Bottom of the lowest band, from local energies, in an orthorhombic lattice with space group Pbcn

A particle in the infinite continuum has H = −∇² + V, where

V = −2 C₁ − 2 C₂ − 2.5 C₃
C₁ = cos x cos y
C₂ = cos x sin y sin z
C₃ = sin 2x sin y cos z

The coordinates are the phases bᵢ·r of the cell's reciprocal basis, so ∇² = ∂x² + 1.5∂y² + 2∂z², with energies in units of ħ²b₁²/2m. Reciprocal vectors G = (h, j, l) have integer entries, and |G|² = h² + 1.5j² + 2l². Bound the least energy E₀, which is measured from V's mean.

Bounds are rounded outwards (lower ones down, upper ones up). Percentages come from the printed numbers.

Term by term V ≥ −(2×1 + 2×1 + 2.5×1) = −6.5, and subdividing the cell proves V ≥ v = −3.31. To improve on E₀ ≥ −3.31, write H = (∇ + ∇S)†·(∇ + ∇S) + ε, with S real and periodic. Here ε = V + ∇²S − |∇S|² is the local energy of exp(−S). The first term is nonnegative and annihilates exp(−S), so min ε ≤ E₀ ≤ max ε (Barta).

Build S from C₁, C₂ and C₃. Each symmetrized wave C below has −∇²C = tC, so its coefficient in ∇Cᵢ·∇Cⱼ is that in CᵢCⱼ times (tᵢ + tⱼ − t)/2.

wave | t | size at most
C₁ | 2.5 | 1
C₂ | 4.5 | 1
C₃ | 7.5 | 1
C₄ = cos 2x | 4 | 1
C₅ = cos 2y | 6 | 1
C₆ = sin 2y sin z | 8 | 1
C₇ = cos 2z | 8 | 1
C₈ = sin x sin 2y cos z | 9 | 1
C₉ = sin x sin 2z | 9 | 1
C₁₀ = cos 2x cos 2y | 10 | 1
C₁₁ = cos 2x sin 2y sin z | 12 | 1
C₁₂ = cos 2x cos 2z | 12 | 1
C₁₃ = cos 2y cos 2z | 14 | 1
C₁₄ = sin x cos 2y sin 2z | 15 | 1
C₁₅ = cos 4x | 16 | 1
C₁₆ = sin 3x sin 2y cos z | 17 | 1
C₁₇ = sin 3x sin 2z | 17 | 1
C₁₈ = cos 2x cos 2y cos 2z | 18 | 1
C₁₉ = cos 4x cos 2y | 22 | 1
C₂₀ = sin 3x cos 2y sin 2z | 23 | 1
C₂₁ = cos 4x cos 2z | 24 | 1
C₂₂ = cos 4x cos 2y cos 2z | 30 | 1

C₁² = 1/4 + (1/4) C₄ + (1/4) C₅ + (1/4) C₁₀, so |∇C₁|² = 5/8 + (1/8) C₄ − (1/8) C₅ − (5/8) C₁₀
C₁C₂ = (1/4) C₆ + (1/4) C₁₁, so ∇C₁·∇C₂ = −(1/8) C₆ − (5/8) C₁₁
C₁C₃ = (1/4) C₈ + (1/4) C₁₆, so ∇C₁·∇C₃ = (1/8) C₈ − (7/8) C₁₆
C₂² = 1/8 + (1/8) C₄ − (1/8) C₅ − (1/8) C₇ − (1/8) C₁₀ − (1/8) C₁₂ + (1/8) C₁₃ + (1/8) C₁₈, so |∇C₂|² = 9/16 + (5/16) C₄ − (3/16) C₅ − (1/16) C₇ + (1/16) C₁₀ + (3/16) C₁₂ − (5/16) C₁₃ − (9/16) C₁₈
C₂C₃ = (1/8) C₉ − (1/8) C₁₄ + (1/8) C₁₇ − (1/8) C₂₀, so ∇C₂·∇C₃ = (3/16) C₉ + (3/16) C₁₄ − (5/16) C₁₇ + (11/16) C₂₀
C₃² = 1/8 − (1/8) C₅ + (1/8) C₇ − (1/8) C₁₃ − (1/8) C₁₅ + (1/8) C₁₉ − (1/8) C₂₁ + (1/8) C₂₂, so |∇C₃|² = 15/16 − (9/16) C₅ + (7/16) C₇ − (1/16) C₁₃ + (1/16) C₁₅ − (7/16) C₁₉ + (9/16) C₂₁ − (15/16) C₂₂

For S = s₁C₁ + s₂C₂ + s₃C₃, ε has mean −0.625 s₁² − 0.5625 s₂² − 0.9375 s₃², and its terms include C₁ times −2 − 2.5 s₁, C₂ times −2 − 4.5 s₂ and C₃ times −2.5 − 7.5 s₃.

The coefficients −0.8, −4/9 and −1/3 would make ∇²S cancel V. Tuned for a term-by-term estimate, S = −0.39 C₁ − 0.44 C₂ − 0.33 C₃ gives
ε = −0.30605625 − 1.025 C₁ − 0.02 C₂ − 0.025 C₃ − 0.0795125 C₄ + 0.11656875 C₅ + 0.0429 C₆ − 0.03554375 C₇ − 0.032175 C₈ − 0.05445 C₉ + 0.0829625 C₁₀ + 0.2145 C₁₁ − 0.0363 C₁₂ + 0.06730625 C₁₃ − 0.05445 C₁₄ − 0.00680625 C₁₅ + 0.225225 C₁₆ + 0.09075 C₁₇ + 0.1089 C₁₈ + 0.04764375 C₁₉ − 0.19965 C₂₀ − 0.06125625 C₂₁ + 0.10209375 C₂₂.
The waves add up to at most 2.7290 in size, so E₀ ≥ −3.036.

Tuned for the true minimum, S = −0.47 C₁ − 0.34 C₂ − 0.27 C₃ gives
ε = −0.27143125 − 0.825 C₁ − 0.47 C₂ − 0.475 C₃ − 0.0637375 C₄ + 0.09029375 C₅ + 0.03995 C₆ − 0.02466875 C₇ − 0.031725 C₈ − 0.034425 C₉ + 0.1308375 C₁₀ + 0.19975 C₁₁ − 0.021675 C₁₂ + 0.04068125 C₁₃ − 0.034425 C₁₄ − 0.00455625 C₁₅ + 0.222075 C₁₆ + 0.057375 C₁₇ + 0.065025 C₁₈ + 0.03189375 C₁₉ − 0.126225 C₂₀ − 0.04100625 C₂₁ + 0.06834375 C₂₂.
At (0, 0, π/2), ε ≈ −0.998, and subdivision proves −1.093 ≤ ε ≤ 0.95 everywhere.

Since min ε is concave in S, it can be maximized numerically, and then proved by subdivision. The listed waves join S in order of their terms' sizes in the last ε above. The shortfall is measured from the upper end of −0.5687 ≤ E₀ ≤ −0.5686, which Ritz's method and a Schur complement give in 481 fully symmetric functions (the ground state is positive, so it has that symmetry).

waves in S | rounded coefficients of C₁, C₂, C₃ | E₀ ≥ | relative shortfall | time
C₁, C₂ and C₃ | −0.47, −0.34, −0.27 | −1.093 | 92% | 0.1 s
+ C₁₁, C₁₆ | −0.45, −0.33, −0.25 | −1.076 | 89% | 0.5 s
+ C₅, C₁₀, C₂₀ | −0.64, −0.36, −0.28 | −0.914 | 61% | 1.4 s
+ C₄, C₁₇, C₁₈, C₂₁, C₂₂ | −0.66, −0.39, −0.32 | −0.735 | 29% | 0.5 s
+ C₆, C₇, C₈, C₉, C₁₂, C₁₃, C₁₄, C₁₅, C₁₉ | −0.67, −0.41, −0.32 | −0.667 | 17% | 0.6 s
+ 22 more from the previous row's ε | −0.73, −0.43, −0.32 | −0.599 | 5.3% | 1.7 s

Add one wave to C₁, C₂ and C₃ and optimize again, for six of the 19 others. C₅ with a rounded coefficient of 0.028 gives E₀ ≥ −0.983 (removing 21% of the shortfall), C₁₀ with 0.016 gives −0.978 (22%), C₁₆ with −0.0099 gives −1.079 (2.7%) and C₂₂ with 0.0060 gives −1.010 (16%). C₁₁ and C₂₀ each remove little or nothing.

Second-order perturbation theory gives −2²×(1/4)/2.5 − 2²×(1/8)/4.5 − 2.5²×(1/8)/7.5 ≈ −0.6153, which is provably too low, by about 8.2% of |E₀|.